Anticommuting sets for the transverse-field Ising model on a star with six arms

Each site has a spin ½ with Pauli matrices X, Y, Z, and a string is a product of these. Enclose the lowest eigenvalue E₀ of
  (a) H = −Z₁Z₂ − 3Z₁Z₃ − Z₁Z₄ − Z₁Z₅ − Z₁Z₆ − 3Z₁Z₇ − 2X₁ − 2X₂ − 5X₃ − 2X₄ − 2X₅ − 2X₆ − 2X₇
  (b) H = Z₁Z₂ + Z₁Z₃ + Z₁Z₄ + Z₁Z₅ + Z₁Z₆ + Z₁Z₇ − X₁ − X₂ − X₃ − X₄ − X₅ − X₆ − X₇

Bounds are rounded outwards (lower ones down, upper ones up). Percentages come from the rounded numbers as printed.

(a) Giving each term its own lowest eigenvalue, E₀ ≥ −27. These terms anticommute:
  Z₁Z₂ with X₁, X₂
  Z₁Z₃ with X₁, X₃
  Z₁Z₄ with X₁, X₄
  Z₁Z₅ with X₁, X₅
  Z₁Z₆ with X₁, X₆
  Z₁Z₇ with X₁, X₇
A sum Σ aP of mutually anticommuting strings squares to Σ a², so it is at least −√(Σ a²). Splitting the terms into such groups,
  −2X₂ − Z₁Z₂ ≥ −√(4 + 1) = −√5
  −5X₃ − 3Z₁Z₃ ≥ −√(25 + 9) = −√34
  −2X₄ − Z₁Z₄ ≥ −√(4 + 1) = −√5
  −2X₅ − Z₁Z₅ ≥ −√(4 + 1) = −√5
  −2X₆ − Z₁Z₆ ≥ −√(4 + 1) = −√5
  −2X₇ − 3Z₁Z₇ ≥ −√(4 + 9) = −√13
  −2X₁ ≥ −2
and E₀ ≥ −2 − 4√5 − √13 − √34 ≥ −20.3808.

Putting a = ⟨P⟩ gives Σ⟨P⟩² ≤ 1 on any such set. These inequalities can be added with weights, even where the sets overlap. The weighted sets
  2 × {Z₁Z₂, X₂}
  5 × {Z₁Z₃, X₃}
  2 × {Z₁Z₄, X₄}
  2 × {Z₁Z₅, X₅}
  2 × {Z₁Z₆, X₆}
  2 × {Z₁Z₇, X₁}
  2 × {Z₁Z₇, X₇}
add up to 2⟨Z₁Z₂⟩² + 5⟨Z₁Z₃⟩² + 2⟨Z₁Z₄⟩² + 2⟨Z₁Z₅⟩² + 2⟨Z₁Z₆⟩² + 4⟨Z₁Z₇⟩² + 2⟨X₁⟩² + 2⟨X₂⟩² + 5⟨X₃⟩² + 2⟨X₄⟩² + 2⟨X₅⟩² + 2⟨X₆⟩² + 2⟨X₇⟩² ≤ 17. By Cauchy–Schwarz, with each squared coupling divided by its coefficient in that sum,
  ⟨H⟩² ≤ 17·(1/2 + 9/5 + 1/2 + 1/2 + 1/2 + 9/4 + 4/2 + 4/2 + 25/5 + 4/2 + 4/2 + 4/2 + 4/2) = 7837/20,
so E₀ ≥ −19.7953.

For an upper bound, take these blocks side by side (unnormalized, with Z = 1 on ↑):
  |↑↑↑⟩ + |↑↑↓⟩ + |↑↓↑⟩ + |↑↓↓⟩ + |↓↑↑⟩ + 3|↓↑↓⟩ + 2|↓↓↑⟩ + 5|↓↓↓⟩ on sites 1, 3 and 7, with ⟨X₁⟩ = 22/43, ⟨Z₁⟩ = −35/43, ⟨X₃⟩ = 38/43, ⟨X₇⟩ = 30/43, ⟨Z₁Z₃⟩ = 19/43, ⟨Z₁Z₇⟩ = 29/43
  2|↑⟩ + 3|↓⟩ on site 2, with ⟨X₂⟩ = 12/13, ⟨Z₂⟩ = −5/13
  2|↑⟩ + 3|↓⟩ on site 4, with ⟨X₄⟩ = 12/13, ⟨Z₄⟩ = −5/13
  2|↑⟩ + 3|↓⟩ on site 5, with ⟨X₅⟩ = 12/13, ⟨Z₅⟩ = −5/13
  2|↑⟩ + 3|↓⟩ on site 6, with ⟨X₆⟩ = 12/13, ⟨Z₆⟩ = −5/13
A term's mean is the product of its parts' means in the blocks. This gives ⟨H⟩ = −(−35/43)·(−5/13) − 3·(19/43) − (−35/43)·(−5/13) − (−35/43)·(−5/13) − (−35/43)·(−5/13) − 3·(29/43) − 2·(22/43) − 2·(12/13) − 5·(38/43) − 2·(12/13) − 2·(12/13) − 2·(12/13) − 2·(30/43) ≤ −18.8228.

Hence −19.7953 ≤ E₀ ≤ −18.8228, a gap of 5.2% of the trial energy's depth below the spectrum's mean (at 0). Numerically (uncertified) E₀ ≈ −19.3091, so the upper bound has 50% of the slack. In the numerical ground state the sets have Σ⟨P⟩² ≈ 0.99, 1.00, 0.99, 0.99, 0.99, 0.80, 0.98. Equality in the bound would need, among other things, ⟨X₁⟩ ≈ 0.86, ⟨X₇⟩ ≈ 0.86 and ⟨Z₁Z₃⟩ ≈ 0.52, where that state has 0.60, 0.73 and 0.44.

(b) Term by term, E₀ ≥ −13. Grouping the terms,
  −X₂ + Z₁Z₂ ≥ −√(1 + 1) = −√2
  −X₃ + Z₁Z₃ ≥ −√(1 + 1) = −√2
  −X₄ + Z₁Z₄ ≥ −√(1 + 1) = −√2
  −X₅ + Z₁Z₅ ≥ −√(1 + 1) = −√2
  −X₆ + Z₁Z₆ ≥ −√(1 + 1) = −√2
  −X₇ + Z₁Z₇ ≥ −√(1 + 1) = −√2
  −X₁ ≥ −1
and E₀ ≥ −1 − 6√2 ≥ −9.4853.

The weighted sets
  1 × {Z₁Z₂, X₁}
  6 × {Z₁Z₂, X₂}
  1 × {Z₁Z₃, X₁}
  6 × {Z₁Z₃, X₃}
  1 × {Z₁Z₄, X₁}
  6 × {Z₁Z₄, X₄}
  1 × {Z₁Z₅, X₁}
  6 × {Z₁Z₅, X₅}
  1 × {Z₁Z₆, X₁}
  6 × {Z₁Z₆, X₆}
  1 × {Z₁Z₇, X₁}
  6 × {Z₁Z₇, X₇}
add up to 7⟨Z₁Z₂⟩² + 7⟨Z₁Z₃⟩² + 7⟨Z₁Z₄⟩² + 7⟨Z₁Z₅⟩² + 7⟨Z₁Z₆⟩² + 7⟨Z₁Z₇⟩² + 6⟨X₁⟩² + 6⟨X₂⟩² + 6⟨X₃⟩² + 6⟨X₄⟩² + 6⟨X₅⟩² + 6⟨X₆⟩² + 6⟨X₇⟩² ≤ 42. By Cauchy–Schwarz,
  ⟨H⟩² ≤ 42·(1/7 + 1/7 + 1/7 + 1/7 + 1/7 + 1/7 + 1/6 + 1/6 + 1/6 + 1/6 + 1/6 + 1/6 + 1/6) = 85,
so E₀ ≥ −√85 ≥ −9.2196.

For an upper bound, take these blocks side by side:
  |↑⟩ + 7|↓⟩ on site 1, with ⟨X₁⟩ = 7/25, ⟨Z₁⟩ = −24/25
  2|↑⟩ + |↓⟩ on site 2, with ⟨X₂⟩ = 4/5, ⟨Z₂⟩ = 3/5
  2|↑⟩ + |↓⟩ on site 3, with ⟨X₃⟩ = 4/5, ⟨Z₃⟩ = 3/5
  2|↑⟩ + |↓⟩ on site 4, with ⟨X₄⟩ = 4/5, ⟨Z₄⟩ = 3/5
  2|↑⟩ + |↓⟩ on site 5, with ⟨X₅⟩ = 4/5, ⟨Z₅⟩ = 3/5
  2|↑⟩ + |↓⟩ on site 6, with ⟨X₆⟩ = 4/5, ⟨Z₆⟩ = 3/5
  2|↑⟩ + |↓⟩ on site 7, with ⟨X₇⟩ = 4/5, ⟨Z₇⟩ = 3/5
This gives ⟨H⟩ = (−24/25)·(3/5) + (−24/25)·(3/5) + (−24/25)·(3/5) + (−24/25)·(3/5) + (−24/25)·(3/5) + (−24/25)·(3/5) − 7/25 − 4/5 − 4/5 − 4/5 − 4/5 − 4/5 − 4/5 = −8.536.

Hence −9.2196 ≤ E₀ ≤ −8.536, a gap of 8.0% of the trial energy's depth below the spectrum's mean (at 0). Numerically E₀ ≈ −8.7475, so the lower bound has 69% of the slack. In the ground state the sets have Σ⟨P⟩² ≈ 0.53, 0.98, 0.53, 0.98, 0.53, 0.98, 0.53, 0.98, 0.53, 0.98, 0.53, 0.98. Equality in the bound would need, among other things, ⟨X₁⟩ ≈ 0.76, ⟨Z₁Z₂⟩ ≈ −0.65 and ⟨Z₁Z₃⟩ ≈ −0.65, where that state has 0.39, −0.61 and −0.61.